17 strictly correlated electrons in a Gaussian cloud with a Gaussian core

In continuous three-dimensional space, 17 electrons have a density ρ that is the sum of a part ∝ exp(−r²), holding 2, and a part ∝ exp(−r²/4), holding 15. Pairs at distance d repel with w = 1/d. V is the least mean repulsion of any plan, a joint distribution of the 17 positions with density ρ.

Bounds on V are rounded outwards (lower ones down, upper ones up), and percentages come from the printed numbers unless stated otherwise. Each ⟨1/r⟩_k is rounded up.

A simple plan puts electron k in the k-th concentric shell of unit charge, in a random direction. By Newton's theorem it sees the inner ones as central charges, so V ≤ Σ(k − 1)⟨1/r⟩_k ≤ 1·1.16 + 2·0.927 + 3·0.796 + 4·0.705 + 5·0.636 + 6·0.580 + 7·0.534 + 8·0.494 + 9·0.459 + 10·0.427 + 11·0.398 + 12·0.370 + 13·0.342 + 14·0.314 + 15·0.283 + 16·0.235 ≤ 56.7.

Upper bounds. The mean number N(r) within r is 1, 2, … at r = 0.749, 0.985, 1.17, 1.34, 1.50, 1.65, 1.80, 1.95, 2.10, 2.26, 2.43, 2.61, 2.81, 3.05, 3.34, 3.79. Cut ρ into 1700 thin shells of equal weight, deal them into 100 equally likely configurations, optimize each one's angles and rotate it at random. Placing electrons at N(r) = t, 1 + t, 2 + t, … for 0 < t < 1 gives V ≤ 49.782, the zigzag t, 2 − t, 2 + t, 4 − t, 4 + t, … gives 49.725, and annealing the deal gives 49.712 (10 s).

Lower bounds. Suppose w ≥ g = u(r) + u(r′) + Σ_{l≤L} K_l(r, r′) P_l(cos θ) at all radii and mutual angles θ, where each kernel K_l is positive semidefinite. Summed over all pairs and self-pairs, its term is a sum of squared multipole moments, which average at least those of ρ (zero for l > 0). So V ≥ 16∫ρu + ½∬ρρK₀ − ½Σ∫ρK_l(r, r). A semidefinite program finds g in 20 radial splines, and interval arithmetic checks it everywhere, lowering it slightly where needed. Gaps to the best plan are relative to its repulsion:
L | unknowns | V ≥ | gap | time | g at r = r′ = 2
0 | 210 | 35.846 | 28% | 5 s | 0.250
1 | 420 | 46.580 | 6.3% | 9 s | 0.353 + 0.155 cos θ
2 | 630 | 48.705 | 2.0% | 12 s | 0.385 + 0.205 cos θ + 0.070 P₂
3 | 840 | 49.530 | 0.37% | 12 s | 0.407 + 0.246 cos θ + 0.116 P₂ + 0.042 P₃
4 | 1050 | 49.661 | 0.10% | 14 s | 0.416 + 0.263 cos θ + 0.141 P₂ + 0.060 P₃ + 0.016 P₄
6 | 1470 | no gain | 0.10% | 19 s | 0.417 + 0.264 cos θ + 0.143 P₂ + 0.062 P₃ + 0.017 P₄
Terms of g under 0.0005 in size are left out.

So 49.661 ≤ V ≤ 49.712. What follows is uncertified. In the best plan, multipole fluctuations account for 3% of the unrounded gap (l = 0), 13% (l = 1), 6% (l = 2), 9% (l = 3) and 4% (l = 4). The rest is any other l, w − g on the plan's pairs, and discretization.

The bound's derivative approximates the Kantorovich potential v = δV/δρ; a trap −v would balance the repulsion. The last three columns are averages over the best plan, for an electron at r and for the count within r:
r | N(r) | ρ | v − v(4.6) | r² × outward force | distance to nearest neighbour | count's variance
0.42 | 0.20 | 0.62 | 5.44 | 0.16 | 1.3 | 0.2
0.62 | 0.60 | 0.55 | 5.23 | 0.47 | 1.4 | 0.2
1.1 | 2.59 | 0.36 | 4.52 | 2.05 | 1.3 | 0.4
1.4 | 4.37 | 0.26 | 3.99 | 3.56 | 1.5 | 0.2
1.6 | 5.67 | 0.21 | 3.63 | 4.65 | 1.5 | 0.8
1.9 | 7.66 | 0.15 | 3.10 | 6.27 | 1.7 | 1.4
2.2 | 9.61 | 0.10 | 2.59 | 7.81 | 1.8 | 0.3
2.5 | 11.40 | 0.071 | 2.13 | 9.18 | 1.9 | 1.8
2.8 | 12.94 | 0.048 | 1.71 | 10.33 | 2.1 | 0.7
3.2 | 14.55 | 0.026 | 1.22 | 11.54 | 2.3 | 0.7
4.1 | 16.42 | 0.0050 | 0.364 | 13.44 | 2.9 | 0.3
4.6 | 16.79 | 0.0017 | 0 | 13.96 | 3.2 | 0.2

How closely the rounded series for g follow w at r = r′ = 2 (rounded and not yet lowered, they can slightly exceed it):
θ | w | L = 1 | L = 2 | L = 4 | L = 6
15° | 1.915 | 0.503 | 0.646 | 0.856 | 0.862
30° | 0.966 | 0.487 | 0.606 | 0.752 | 0.756
45° | 0.653 | 0.463 | 0.547 | 0.620 | 0.622
60° | 0.500 | 0.431 | 0.479 | 0.499 | 0.499
75° | 0.411 | 0.393 | 0.410 | 0.409 | 0.409
90° | 0.354 | 0.353 | 0.350 | 0.352 | 0.352
105° | 0.315 | 0.313 | 0.304 | 0.315 | 0.315
120° | 0.289 | 0.276 | 0.274 | 0.289 | 0.289
150° | 0.259 | 0.219 | 0.251 | 0.257 | 0.258
180° | 0.250 | 0.198 | 0.250 | 0.250 | 0.251

Each program's dual is a relaxed pair distribution. In any plan 17 + 2⟨Σ_{i<j} P_l(cos θ)⟩ is a mean square, but these distributions need to keep it nonnegative only for l ≤ L:
l | L = 1 | L = 2 | L = 4 | L = 6 | plan
1 | 0.1 | 0.1 | 0.2 | 0.2 | 0.1
2 | −114 | 1.4 | 0.3 | 0.3 | 0.4
3 | 40 | −108 | 4 | 4 | 5
4 | 109 | 112 | 6 | 5 | 3
5 | −11 | 6 | −1.8 | 1.9 | 3
6 | −51 | 83 | 73 | 71 | 58